Four estimates tested against bounds for the transverse-field Ising model on a triangular prism

The bonds ⟨ij⟩ are 1–2, 1–3, 1–4, 2–3, 2–5, 3–6, 4–5, 4–6, 5–6. With Pauli matrices, H = Σ J ZᵢZⱼ − Σ h Xᵢ. On which side of the lowest eigenvalue E₀ do the usual estimates from three moments of a state φ fall?
  (a) J = −1; h = 2; φ is spread over all configurations
  (b) J = −1; h = 1; φ is spread over all configurations

Bounds are rounded outwards (lower ones down, upper ones up), while estimates and Ritz values are rounded to the nearest. Percentages come from the rounded numbers as printed.

(a) No off-diagonal element is positive, so by Perron–Frobenius some ground state is nonnegative and has every symmetry. Up to the site permutations (1 5 3 4 2 6) and (1 2)(4 5), and flipping all spins, the amplitudes (with their weights) are ψ₁ on ↑↑↑↑↑↑ (2), ψ₂ on ↓↑↑↑↑↑ (12), ψ₃ on ↓↓↑↑↑↑ (12), ψ₄ on ↓↑↑↓↑↑ (6), ψ₅ on ↓↑↑↑↓↑ (12), ψ₆ on ↓↓↓↑↑↑ (2), ψ₇ on ↓↓↑↓↑↑ (12), ψ₈ on ↓↓↑↑↑↓ (6). The weight w counts the configurations that share an amplitude. H is symmetric for the squared norm Σ wψ², and ⟨H⟩ = Σ wψ(Hψ)/Σ wψ². On the amplitudes, H acts as
  (Hψ)₁ = −9ψ₁ − 12ψ₂
  (Hψ)₂ = −2ψ₁ − 3ψ₂ − 4ψ₃ − 2ψ₄ − 4ψ₅
  (Hψ)₃ = −4ψ₂ − ψ₃ − 2ψ₆ − 4ψ₇ − 2ψ₈
  (Hψ)₄ = −4ψ₂ − ψ₄ − 8ψ₇
  (Hψ)₅ = −4ψ₂ + 3ψ₅ − 4ψ₇ − 4ψ₈
  (Hψ)₆ = −12ψ₃ − 3ψ₆
  (Hψ)₇ = −4ψ₃ − 4ψ₄ − 4ψ₅ + ψ₇
  (Hψ)₈ = −4ψ₃ − 8ψ₅ + 5ψ₈

φ = (1, 1, 1, 1, 1, 1, 1, 1) has Hφ = (−21, −15, −13, −13, −9, −15, −11, −7) and H²φ = (369, 201, 161, 161, 105, 201, 129, 89). Its means of H, H² and H³ are −768/64, 9792/64, −127488/64, so its energy is η = −12, with variance σ² = 9 and third central moment κ = 60. In the span of φ and Hφ, the Ritz values are η + y ± √(y² + σ²) with y = κ/(2σ²), here −26/3 ± √(100/9 + 9) ≈ −13.151, −4.182, and φ's squared overlap with the lower state is p = [1 + y/√(y² + σ²)]/2 ≈ 0.872.

For any positive ψ, the lowest level is a weighted average of the entry-by-entry ratios Hψ/ψ, as the overlap of ψ with that nonnegative ground state shows. So the least ratio is a lower bound (Barta), while ⟨H⟩ is an upper bound. ψ = (45, 18, 12, 12, 8, 14, 9, 6) gives Hψ = (−621, −248, −160, −156, −108, −186, −119, −82), with ratios of about −13.8, −13.78, −13.33, −13, −13.5, −13.29, −13.22, −13.67. The least gives E₀ ≥ −69/5 = −13.8, and ⟨H⟩ = (−55890 − 53568 − 23040 − 11232 − 10368 − 5208 − 12852 − 2952)/(4050 + 3888 + 1728 + 864 + 768 + 392 + 972 + 216) ≤ −13.5976.

Hence −13.8 ≤ E₀ ≤ −13.5976, a gap of 4.4% of the trial energy's depth below the best unsymmetrized configuration (at −9). Numerically (uncertified) E₀ ≈ −13.6103, so the lower bound has 94% of the slack.

Set against that enclosure, the estimates from φ (with the Ritz values and p unrounded) are
  Weinstein, η − σ: −15.000, below E₀
  Temple, η − σ²/(β − η) with the upper Ritz value for β: −13.151, above E₀
  Davidson, which multiplies the lower Ritz value's gain on η by 2 − p: −13.299, above E₀
  connected moments, η − σ⁴/κ: −13.350, above E₀
Temple's formula has returned the lower Ritz value, an upper bound: it needs a β that is at most the second level.

(b) Now
  (Hψ)₁ = −9ψ₁ − 6ψ₂
  (Hψ)₂ = −ψ₁ − 3ψ₂ − 2ψ₃ − ψ₄ − 2ψ₅
  (Hψ)₃ = −2ψ₂ − ψ₃ − ψ₆ − 2ψ₇ − ψ₈
  (Hψ)₄ = −2ψ₂ − ψ₄ − 4ψ₇
  (Hψ)₅ = −2ψ₂ + 3ψ₅ − 2ψ₇ − 2ψ₈
  (Hψ)₆ = −6ψ₃ − 3ψ₆
  (Hψ)₇ = −2ψ₃ − 2ψ₄ − 2ψ₅ + ψ₇
  (Hψ)₈ = −2ψ₃ − 4ψ₅ + 5ψ₈

φ = (1, 1, 1, 1, 1, 1, 1, 1) has Hφ = (−15, −9, −7, −7, −3, −9, −5, −1) and H²φ = (189, 69, 45, 45, 21, 69, 29, 21). Its means of H, H² and H³ are −384/64, 2880/64, −22656/64, so η = −6, with σ² = 9 and κ = 24. The Ritz values are −14/3 ± √(16/9 + 9) ≈ −7.950, −1.384, and p ≈ 0.703.

ψ = (50, 9, 3, 3, 2, 3, 2, 1) gives Hψ = (−504, −90, −29, −29, −18, −27, −14, −9), with ratios of about −10.08, −10, −9.67, −9.67, −9, −9, −7, −9. The least gives E₀ ≥ −10.08, and ⟨H⟩ = (−50400 − 9720 − 1044 − 522 − 432 − 162 − 336 − 54)/(5000 + 972 + 108 + 54 + 48 + 18 + 48 + 6) ≤ −10.0207.

Hence −10.08 ≤ E₀ ≤ −10.0207, a gap of 5.8% of the trial energy's depth below the best unsymmetrized configuration (at −9). Numerically E₀ ≈ −10.0348, so the lower bound has 76% of the slack.

Set against that enclosure, the estimates from φ (with the Ritz values and p unrounded) are
  Weinstein: −9.000, above E₀
  Temple: −7.950, above E₀
  Davidson: −8.529, above E₀
  connected moments: −9.375, above E₀
Weinstein's interval η ± σ always holds some level, but here not the lowest.